H at 2.5 bohr from a hard wall, in a magnetic field of 0.6: a lower bound from the local energy, built term by term

An electron moves at distance r from a nucleus of charge 1 fixed at the origin. A magnetic field of strength 0.6 is parallel to z. In the symmetric gauge, and with spin left out, it adds 0.6²/8 times the squared distance from the axis. A hard wall confines it to z ≥ −2.5. E is the lowest level with angular momentum 0 about the z axis. In atomic units
  H = −∇²/2 + V, with V = 9(r² − z²)/200 − 1/r.
A large variational calculation gives E ≈ −0.413334 (computed). The task is to prove a lower bound without a basis set.

The configurations are |z| ≤ r with z ≥ −2.5. The lowest state is unique and has no nodes, so it is a function of r and z. With Δ = ∇²,
  |∇r|² = 1, |∇z|² = 1, ∇r·∇z = z/r, Δr = 2/r, Δz = 0.

The local energy of φ = exp(−S) is
  W = Hφ/φ = V + ΔS/2 − |∇S|²/2.
For any state ψ of this form, integration by parts gives ⟨ψ|H − W|ψ⟩ = ∫|∇ψ − ψ∇φ/φ|²/2 ≥ 0, so E ≥ inf W (Barta's inequality). Here S must be finite inside the region. It may have cusps, but no kink across a surface, which would add a delta function to W. W is concave in the coefficients of S, so optimizing them is a convex problem with one constraint for each configuration, and only a few constraints are active. Adding a multiple of f to S changes W at the rate Δf/2 − ∇S·∇f. It can raise the best bound by at most its coefficient times the sum of these rates, weighted by the active constraints' Lagrange multipliers. Limits are for ε → 0⁺. Where W diverges, the constraint is that its leading coefficient is not negative, and the rates are those of that coefficient. The rates use the printed coefficients. Multipliers and optimized values are only computed. The multipliers add up to 1, apart from those where W diverges, and negligible ones are left out. “Proved” means that W ≥ the bound, with its denominators cleared, was verified rigorously for all configurations by Bernstein subdivision. Proved bounds are rounded down, and the gaps and their percentages come from the bounds and E as printed.

Start with S = αr + βz + γ ln(2.5 + z), for which
  W = (α − 1)/r + 9(r² − z²)/200 − α²/2 − γ/(2(2.5 + z)²) − (β + γ/(2.5 + z))²/2 − αz(β + γ/(2.5 + z))/r.
With γ = 0, β = 0 and α = 1, E ≥ −0.5 is proved, which leaves a gap of 0.087 to the computed E.
At the optimum, the active constraints are:
  (1) r = 1, z = 1 (along +z): multiplier 0.5
  (2) r = 1, z = −1 (along −z): multiplier 0.5
  (3) r = 2.5, z = ε − 2.5 (at the wall, along −z): ε²W → −γ²/2 − γ/2, multiplier 0.12
Constraint (1) lies on r = z, where
  W = (α − 1)/z − γ/(2(2.5 + z)²) − (α + β + γ/(2.5 + z))²/2.

Each new term comes from a scan of simple ones, with constants sized from the variational wave function. Every candidate in turn is added, with all the coefficients roughly optimized, and one is picked by how much of the gap it closes, with a penalty for a long Δf. The other candidates shown are sampled afterwards, favouring those that gain, but leaving out any that beat it or nearly tie. Pairs of the candidates shown are tried too, though some may be skipped. A pair is kept only if it looks clearly better than those tried that include the term picked and have no tiny coefficient. The search also tries dropping a term that it added earlier, or changing any constant in it. These tries are reported only when they are adopted.

Round 1. About 60 candidates are tried for a term δf, including these:
  f = (r² − z²)/(3 + r), Δf = 4/(3 + r) − 6r/(3 + r)² + 6z²/(r(3 + r)²) + 2r²/(3 + r)³ − 2z²/(3 + r)³.
  f = r², Δf = 6. It makes ε²W → −2δ² at r = 1/ε, z = 1/ε, so δ = 0.
  f = r(r² − z²)/(1 + r), Δf = 2(5r² − 3z² + 6r³ − 2rz² + 2r⁴)/(r(1 + r)³).
  f = ln(5.5 + z), Δf = −1/(5.5 + z)².
The rates are left out, because not all their weighted sums are reliable.
With all the coefficients optimized again:
  f | best δ | bound
  (r² − z²)/(3 + r) | 0.13 | −0.477
  r(r² − z²)/(1 + r) | 0.071 | −0.438
  ln(5.5 + z) | 5.6 | −0.475
Keep r(r² − z²)/(1 + r), so that S = αr + βz + γ ln(2.5 + z) + δr(r² − z²)/(1 + r).
With δ = 0.07, γ = −0.1, β = 0.038 and α = 1.015, E ≥ −0.439 is proved, which leaves a gap of 0.026.
At the optimum, the active constraints are:
  (1) r = 1.74, z = 0.58 (at 71° to +z): multiplier 0.44
  (2) r = 0.64, z = −0.64 (along −z): multiplier 0.31
  (3) r = 0.63, z = 0.63 (along +z): multiplier 0.21
  (4) r = 1.4, z = −1.4 (along −z): multiplier 0.04
Constraint (2) lies on r = −z, where
  W = (1 − α)/z − 2δz/(1 − z) − γ/(2(2.5 + z)²) − (α − β − γ/(2.5 + z))²/2.

Round 2. About 60 candidates are tried for a term ηf, including these:
  f = z²/(0.5 + r), Δf = 2/(0.5 + r) − 6z²/(r(0.5 + r)²) + 2z²/(0.5 + r)³.
  f = z²/(0.5 + r)², Δf = 2/(0.5 + r)² − 12z²/(r(0.5 + r)³) + 6z²/(0.5 + r)⁴.
  f = r(r² − z²)/(3 + r), Δf = 10r/(3 + r) − 6z²/(r(3 + r)) − 8r²/(3 + r)² + 8z²/(3 + r)² + 2r³/(3 + r)³ − 2rz²/(3 + r)³.
  f = r(r² − z²)/(0.5 + r), Δf = 4(5r² − 3z² + 12r³ − 4rz² + 8r⁴)/(r(1 + 2r)³).
With all the coefficients optimized again:
  f | rates at (1), (2), (3), (4) | weighted sum | best η | bound
  z²/(0.5 + r) | 0.26, −1.2, −1.1, −1.3 | −0.54 | −0.017 | −0.4339
  z²/(0.5 + r)² | 0.13, −1.5, −1.6, −0.71 | −0.77 | −0.0080 | −0.4333
  r(r² − z²)/(3 + r) | −0.503, 0.352, 0.347, 0.636 | −0.014 | no gain (meaning under about 1% of what is left to gain)
  r(r² − z²)/(0.5 + r) | −1.29, 1.12, 1.12, 1.47 | 0.074 | 0.031 | −0.4374
Keep z²/(0.5 + r)², so that S = αr + βz + γ ln(2.5 + z) + δr(r² − z²)/(1 + r) + ηz²/(0.5 + r)².
With η = −0.008, δ = 0.07, γ = −0.14, β = 0.054 and α = 1.007, E ≥ −0.4341 is proved, which leaves a gap of 0.021.

So far, S = 1.007r + 0.054z − 0.14 ln(2.5 + z) + 0.07r(r² − z²)/(1 + r) − 0.008z²/(0.5 + r)²
gives E ≥ −0.4341. The gap is 24% of the first one.

The search went further. Those steps are left out, as each gained little or was not proved, but they did lead to a better bound. The best one proved is E ≥ −0.4266, which leaves a gap of 0.013, and comes from
  S = r + 0.0464z − 0.97 ln(2.5 + z) + 0.103r(r² − z²)/(3 + r) + 0.002z²/(0.5 + r)² − 10/(5.5 + z) + 0.023(r² − z²)/(0.5 + r).